Pairing of 10 active nucleons in orbits of a spherical Nilsson potential: quasi-spin bounds

Above a frozen core, the model keeps three levels (0h11/2, 1d3/2, 2s1/2) at ε = 0, 1, 1.3 MeV, with room for Ω = 6, 2, 1 time-reversed pairs. All 10 nucleons are paired (seniority 0). With p_j pairs in level j, and S₊ = Σ S_j₊ creating a pair in any state,
H = 2 p₂ + 2.6 p₃ − G S₊S₋, G = 0.08 MeV.
Bound the lowest energy E in this sector.

Bounds are rounded outwards (lower ones down, upper ones up), and the terms that go into them to the safe side. Gaps come from the printed numbers, unless stated otherwise.

The levels are quasi-spins 3, 1, 1/2, with S_j₊S_j₋ = p_j(Ω_j − p_j + 1). The Fermi sea p = (5, 0, 0) gives E ≤ 0 − 0.08·(5·2) = −0.8. The total quasi-spin is ≤ 9/2, so its Casimir gives S₊S₋ ≤ 5·5 = 25 and E ≥ 0 − 0.08·25 = −2. The state φ that attains 25 fills each level to 5/9, and has energy (5/9)·6.6 − 2 ≤ 1.6667.

Pair vibrations (RPA). Close the lowest level, with six pairs and energy 0. Let b = S_j₋/√Ω_j above and S_j₊/√Ω_j below. Then b†b is at most the number of excitations and [b, b†] ≤ 1, so Bogoliubov's sum of squares for true bosons, if stable, still bounds H from below. The modes solve
6/z + 2/(2 − z) + 1/(2.6 − z) = 1/0.08.
At z = 0.56527 the left side is at most 10.6144 + 1.3940 + 0.4915 < 1/0.08, so this chemical potential is stable, and the root below that is ≤ 0.56527. Its shift from the closed level gives the zero-point energy, and the missing pair counts at the chemical potential, so E ≥ 0 − 0.56527 − (0.56527 − 0) ≥ −1.1306.

Barta. No off-diagonal element of H is positive, so E is at least the least local energy Hψ/ψ of any ψ > 0. With the amplitude Π x_j^p_j on each placement of the 5 pairs, Hψ/ψ = Σ 2ε_j p_j − G[5 + (Σ p_j/x_j)(Σ (Ω_j − p_j) x_j)]. For x = 1, 0.147, 0.147, the five lowest of the 6 fillings p and the highest are
(5, 0, 0): 0 − 0.08·(5 + 5·1.441) ≥ −0.9764
(2, 2, 1): 6.6 − 0.08·(5 + 22.40817·4) ≥ −0.9707
(3, 2, 0): 4 − 0.08·(5 + 16.60545·3.147) ≥ −0.5806
(4, 1, 0): 2 − 0.08·(5 + 10.80273·2.294) ≥ −0.3826
(3, 1, 1): 4.6 − 0.08·(5 + 16.60545·3.147) ≥ 0.0194
(4, 0, 1): 2.6 − 0.08·(5 + 10.80273·2.294) ≥ 0.2174
So E ≥ −0.9764.

Two-level pieces. Write H as a sum of two pieces, each with one step of the spectrum and a share of G, so that E is at least the sum of their minima. With q pairs above level k, a piece is tridiagonal in q, for two quasi-spins that Perron–Frobenius makes maximal.
k | piece | quasi-spins | q | lowest ≥
1 | 2 q − 0.07992 S₊S₋ | 3, 3/2 | 0 to 3 | −0.91658
2 | 0.6 q − 0.00008 S₊S₋ | 4, 1/2 | 0 to 1 | −0.00161
Piece 1 has diagonal (−0.7992, 0.8012, 2.72128, 4.96104) and off-diagonal −0.07992·(√30, √48, 6). Shifted by 0.91658, its pivots are 0.117, 0.0853, 0.0452, 0.79 > 0.
Piece 2 has diagonal (−0.0016, 0.59832) and off-diagonal −0.00008·(√20). Shifted by 0.00161, its pivots are 1.00×10⁻⁵, 0.59 > 0.
Summing both, E ≥ −0.9182.

Cauchy–Schwarz. With weights w = 0.8789, 0.088, 0.0331 of sum 1, S₊S₋ ≤ Σ S_j₊S_j₋/w_j, so H ≥ Σ f_j(p_j) with convex f_j:
f₁ = −(0.08/0.8789) p(7 − p), increments −0.5461, −0.3641, −0.1820, 0, 0.1820, 0.3641
f₂ = 2 p − (0.08/0.088) p(3 − p), increments 0.1818, 2.0000
f₃ = 2.6 p − (0.08/0.0331) p(2 − p), increments 0.1831
The 5 smallest increments end at 0.1818 (next: 0.1820) and give p = (4, 1, 0), so E ≥ −1.09228 + 0.18181 + 0 ≥ −0.91047.

The projected BCS state (S₁₊ + 0.097 S₂₊ + 0.074 S₃₊)⁵|0⟩/5! has a squared norm of about 6.37, the t⁵ coefficient of (1 + t)⁶ (1 + 0.009409 t)² (1 + 0.005476 t). It has ⟨p⟩ ≈ 4.94, 0.0452, 0.0132 and, from unrounded values, Σ 2ε_j⟨p_j⟩ ≤ 0.124794 and ⟨S₊S₋⟩ ≥ 12.893197, so E ≤ 0.124794 − 0.08·12.893197 ≤ −0.90666. Barta's least and greatest local energies Hψ/ψ for a converged ψ > 0 (6 components, 10 ms) give −0.90699 ≤ E ≤ −0.90698, with ⟨p⟩ ≈ 4.94, 0.0459, 0.0134. That upper bound is a gain of 0.10698 MeV on the sea, of which this projected state misses 0.30%.

The column G = 0.08 gives the gap from each lower bound above to −0.90698, as a share of that gain. The other two use their own gains, and retuned, unrounded bounds.
method | G = 0.02 | G = 0.08 | G = 0.32 | time
Casimir | 5069% | 1022% | 129% | <1 ms
bosons | 714% | 209% | 83% | 20 ms
Barta | 89% | 65% | 11% | 40 ms
two-level pieces | 9.1% | 10% | 5.4% | 20 ms
Cauchy–Schwarz | 0.12% | 3.3% | 66% | 40 ms